Is the ground state in a magnetic field rotationally symmetric?

(a) A particle in the plane has H = −∇² − BL + B²r²/4 + v, with L its angular momentum, B = 2 and v = 2r⁴ + 2/r². Let E(m) be its lowest energy with L = m. Without a field the ground state has m = 0. Prove or refute that it still has.
(b) As in (a), with v = 2r⁴ + 4/r².
(c) As in (a), with v = 2r⁴ + 8/r².

Bounds are rounded outwards (lower ones down, upper ones up). Differences and percentages come from the rounded numbers as printed.

(a) For ψ = rᵐe^(imθ)f(r) with m ≥ 0, f is a radial function in 2m + 2 dimensions with V = v + B²r²/4 − mB, and E(−m) = E(m) + 2mB.

For m = 1, V = 2r⁴ + r² − 2 + 2/r². Take f = φ = r e^(−3r²/2), so that f′/φ = 1/r − 3r. Averaging over the normalized φ², ⟨rⁿ⁺²⟩/⟨rⁿ⟩ = (n + 6)/6, so ⟨1/r²⟩ = 3/2, ⟨r²⟩ = 1 and ⟨r⁴⟩ = 4/3. Then
  kinetic = ⟨9r² − 6 + 1/r²⟩ = 9 − 6 + 3/2 = 9/2
  potential = ⟨2r⁴ + r² − 2 + 2/r²⟩ = 8/3 + 1 − 2 + 3 = 14/3
and E(1) ≤ 9/2 + 14/3 = 55/6 < 9.17.

For m = 0, V = 2r⁴ + r² + 2/r². For real W(r), integrating ‖ψ′ + Wψ‖² by parts gives H = A†A + U, with A = d/dr + W and U = V + div W − W², where div W = W′ + W/r (it is enough to treat ψ that vanish near r = 0). As A†A ≥ 0, E(0) ≥ inf U, and a number lies under U if the difference can be written with no negative term. With W = kr² + br + a/r, U = (2 − k²)r⁴ − 2bkr³ + (1 − b²)r² + (3k − 2ak)r + 2b − 2ab + (2 − a²)/r², and inf U is largest near a = −1.34, b = 1.45 and k = 0.857. For W = 4r²/5 + 38r/25 − 34/(25r),
  div W = 12r/5 + 76/25 and W² = 16r⁴/25 + 304r³/125 + 1444r²/625 − 272r/125 − 2584/625 + 1156/(625r²)
  U = 34r⁴/25 − 304r³/125 − 819r²/625 + 572r/125 + 4484/625 + 94/(625r²)
  r²(U − 379/40) = 34r⁶/25 − 304r⁵/125 − 819r⁴/625 + 572r³/125 − 11503r²/5000 + 94/625 = (r − 1/2)²[(r − 7/6)²(34r²/25 + 788r/375 + 206/625) + 103r/3375 + 9962/298125] + (648/33125)(r − 89/72)² ≥ 0
so E(0) ≥ 379/40 > 9.47.

So the claim is false. Uncertified, the levels for m = 0 to 3 are 9.575, 9.103, 10.721 and 13.374. The proved E(0) − E(1) ≥ 9.47 − 9.17 = 0.3 is 64% of the numerical difference.

(b) For m = 1, V = 2r⁴ + r² − 2 + 4/r². Take f = φ = r^(3/2) e^(−3r²/2), so that f′/φ = 3/(2r) − 3r. Averaging over the normalized φ², ⟨rⁿ⁺²⟩/⟨rⁿ⟩ = (n + 7)/6, so ⟨1/r²⟩ = 6/5, ⟨r²⟩ = 7/6 and ⟨r⁴⟩ = 7/4. Then
  kinetic = ⟨9r² − 9 + 9/(4r²)⟩ = 21/2 − 9 + 27/10 = 21/5
  potential = ⟨2r⁴ + r² − 2 + 4/r²⟩ = 7/2 + 7/6 − 2 + 24/5 = 112/15
and E(1) ≤ 21/5 + 112/15 = 35/3 < 11.67.

For m = 0, V = 2r⁴ + r² + 4/r². With W = br + a, U = 2r⁴ + (1 − b²)r² − 2abr + 2b − a² + a/r + 4/r², and inf U is largest near a = −4.23 and b = 4.82. For W = 29r/6 − 17/4,
  div W = 29/3 − 17/(4r) and W² = 841r²/36 − 493r/12 + 289/16
  U = 2r⁴ − 805r²/36 + 493r/12 − 403/48 − 17/(4r) + 4/r²
  r²(U − 95/8) = 2r⁶ − 805r⁴/36 + 493r³/12 − 973r²/48 − 17r/4 + 4 = (r − 3/4)²[r(r − 3/2)²(2r + 9) + (253/72)(r − 336/253)² + 23801/285384] + (3025/6016)(r − 53/55)² ≥ 0
so E(0) ≥ 95/8 > 11.87.

So the claim is false. Uncertified, the levels for m = 0 to 3 are 12.428, 11.621, 12.718 and 14.987. The proved E(0) − E(1) ≥ 11.87 − 11.67 = 0.2 is 25% of the numerical difference.

(c) For m = 1, V = 2r⁴ + r² − 2 + 8/r². The state f = r² e^(−ar²/2) has ⟨rⁿ⁺²⟩/⟨rⁿ⟩ = (n + 8)/(2a), and kinetic energy 4a/3. So ⟨H⟩ = 4a/3 + 40/a² + 4/a − 2 + 8a/3, which has a minimum near a = 2.84, and a = 3 gives E(1) ≤ 4 + 40/9 + 4/3 − 2 + 8 = 142/9 < 15.78.

For m = 0, V = 2r⁴ + r² + 8/r². With W = br + a, U = 2r⁴ + (1 − b²)r² − 2abr + 2b − a² + a/r + 8/r², and inf U is largest near a = −5.53 and b = 5.42. For W = 26r/5 − 26/5,
  div W = 52/5 − 26/(5r) and W² = 676r²/25 − 1352r/25 + 676/25
  U = 2r⁴ − 651r²/25 + 1352r/25 − 416/25 − 26/(5r) + 8/r²
  r²(U − 3181/200) = 2r⁶ − 651r⁴/25 + 1352r³/25 − 6509r²/200 − 26r/5 + 8 = (r − 3/2)²[r(r − 1)²(2r + 10) + (273/50)(r − 2/3)² + 6r/25 + 1/3] + (179/100)(r − 1)² ≥ 0
so E(0) ≥ 3181/200 > 15.90.

So the claim is false. Uncertified, the levels for m = 0 to 3 are 16.718, 15.642, 16.193 and 17.947. The proved E(0) − E(1) ≥ 15.9 − 15.78 = 0.12 is 11% of the numerical difference.